Building the Kantorovich potential of five electrons on 10 sites of a triangular lattice

A finite lattice model has five electrons, at most one per site. Along two unit vectors at 60°, the sites are A (1,0), B (2,0), C (3,0), D (1,1), E (2,1), F (1,2), G (2,2), H (0,3), J (1,3), K (2,3):

  A B C
   D E
    F G
   H J K

The softened Coulomb pair energy 300/√(r² + 4) is rounded to w = 134, 113, 106, 90, 83, 73 at squared distances r² = 1, 3, 4, 7, 9, 13. The mean occupations are ρ = A 0.9, B 0.8, C 0.3, D 0.9, E 0.6, F 0.6, G 0.3, H 0.3, J 0.2, K 0.1. A plan is a mixture of configurations (lists of occupied sites) with these means, and V is the least mean repulsion of any plan. No quantum state with these occupations has less.

The pair energies are
    B   C   D   E   F   G   H   J   K
A 134 106 134 113 106  90  90  83  73
B     134 134 134 113 106  90  90  83
C         113 134 106 113  83  90  90
D             134 134 113 113 106  90
E                 134 134 106 113 106
F                     134 134 134 113
G                         113 134 134
H                             134 106
J                                 134

Given any potential u on the sites, call a configuration's repulsion minus its sum of u its net energy. If c is the lowest of the 252 net energies, averaging gives V ≥ c + Σ u_i ρ_i. Start from the Hartree potential Σ_{j≠i} w_ij ρ_j, rounded: u = A 469, B 515, C 534, D 521, E 555, F 537, G 536, H 495, J 511, K 470. The lowest is ACEHK, with c = 1007 − 469 − 534 − 555 − 495 − 470 = −1516, so V ≥ −1516 + 2576.9 = 1060.9.

If every lowest configuration has at most k electrons in a set S, but ρ(S) > k, raising u on S by δ gains δ(ρ(S) − k), until a fuller configuration ties. Each step scans many sets for an S with a large gain. It lists the configurations that are lowest, then one that ties with them soonest and its present net energy.
1. S = ABDE has ρ = 3.2 but gets 2 from ACEHK. ABEHK has 3 there, at 1035 − 469 − 515 − 555 − 495 − 470 = −1469, so δ = 47. Now u = (516, 562, 534, 568, 602, 537, 536, 495, 511, 470), c = −1610, V ≥ 1117.3.
2. S = ABDF has ρ = 3.2 but gets at most 2 from ABEHK, ACEHK. ABDEJ has 3 there, at 1175 − 516 − 562 − 568 − 602 − 511 = −1584, so δ = 26. Now u = (542, 588, 534, 594, 602, 563, 536, 495, 511, 470), c = −1662, V ≥ 1148.5.
3. S = ABCDFH has ρ = 3.8 but gets 3 from ABDEJ, ABEHK. ABCDJ has 4 there, at 1124 − 542 − 588 − 534 − 594 − 511 = −1645, so δ = 17. Now u = (559, 605, 551, 611, 602, 580, 536, 512, 511, 470), c = −1713, V ≥ 1162.1.
4. S = DEFG has ρ = 2.4 but gets at most 2 from ABCDJ, ABDEJ, ABEHK, BCDHK. ABDFG has 3 there, at 1198 − 559 − 605 − 611 − 580 − 536 = −1693, so δ = 20. Now u = (559, 605, 551, 631, 622, 600, 556, 512, 511, 470), c = −1753, V ≥ 1170.1.
5. S = ABCEFH has ρ = 3.5 but gets 3 from ABDEJ, ABDFG, BDEFK. ACDEF has 4 there, at 1214 − 559 − 551 − 631 − 622 − 600 = −1749, so δ = 4. Now u = (563, 609, 555, 631, 626, 604, 556, 516, 511, 470), c = −1765, V ≥ 1172.1.
6. S = BC has ρ = 1.1 but gets 1 from ABDEJ, ABDFG, ACDEF, ACDEH, BDEFK. BCDEH has 2 there, at 1175 − 609 − 555 − 631 − 626 − 516 = −1762, so δ = 3. Now u = (563, 612, 558, 631, 626, 604, 556, 516, 511, 470), c = −1768, V ≥ 1172.4.
7. S = ABCFHJK has ρ = 3.2 but gets 3 from ABDEJ, ABDFG, ACDEF, ACDEH, BCDEH, BDEFK. ABEFH has 4 there, at 1154 − 563 − 612 − 626 − 604 − 516 = −1767, so δ = 1. Now u = (564, 613, 559, 631, 626, 605, 556, 517, 512, 471), c = −1771, V ≥ 1172.6.
8. S = ABCK has ρ = 2.1 but gets 2 from ABDEJ, ABDFG, ABEFH, ACDEF, ACDEH, BCDEH, BCDFH, BDEFK. ABDEK has 3 there, at 1135 − 564 − 613 − 631 − 626 − 471 = −1770, so δ = 1. Now u = (565, 614, 560, 631, 626, 605, 556, 517, 512, 472), c = −1773, V ≥ 1172.7.

The lowest configurations can now be mixed into ρ, and such a plan attains the bound:
probability | configuration | repulsion | sum of u
0.3 | ABDFG | 134 + 134 + 106 + 90 + 134 + 113 + 106 + 134 + 113 + 134 = 1198 | 2971
0.2 | ABDEJ | 134 + 134 + 113 + 83 + 134 + 134 + 90 + 134 + 106 + 113 = 1175 | 2948
0.1 | ABDFK | 134 + 134 + 106 + 73 + 134 + 113 + 83 + 134 + 90 + 113 = 1114 | 2887
0.1 | ABEFH | 134 + 113 + 106 + 90 + 134 + 113 + 90 + 134 + 106 + 134 = 1154 | 2927
0.1 | ACDEF | 106 + 134 + 113 + 106 + 113 + 134 + 106 + 134 + 134 + 134 = 1214 | 2987
0.1 | ACDEH | 106 + 134 + 113 + 90 + 113 + 134 + 83 + 134 + 113 + 106 = 1126 | 2899
0.1 | BCDEH | 134 + 134 + 134 + 90 + 113 + 134 + 83 + 134 + 113 + 106 = 1175 | 2948
Hence V = 0.3·1198 + 0.2·1175 + 0.1·1114 + 0.1·1154 + 0.1·1214 + 0.1·1126 + 0.1·1175 = 1172.7, which is 115.55 below the mean field, Σ_{i<j} w_ij ρ_i ρ_j = 1288.25. Relative to that 115.55, the gap was 97% initially, 21% after step 2, 2.3% after step 4, 0.26% after step 6 and 0.087% after step 7.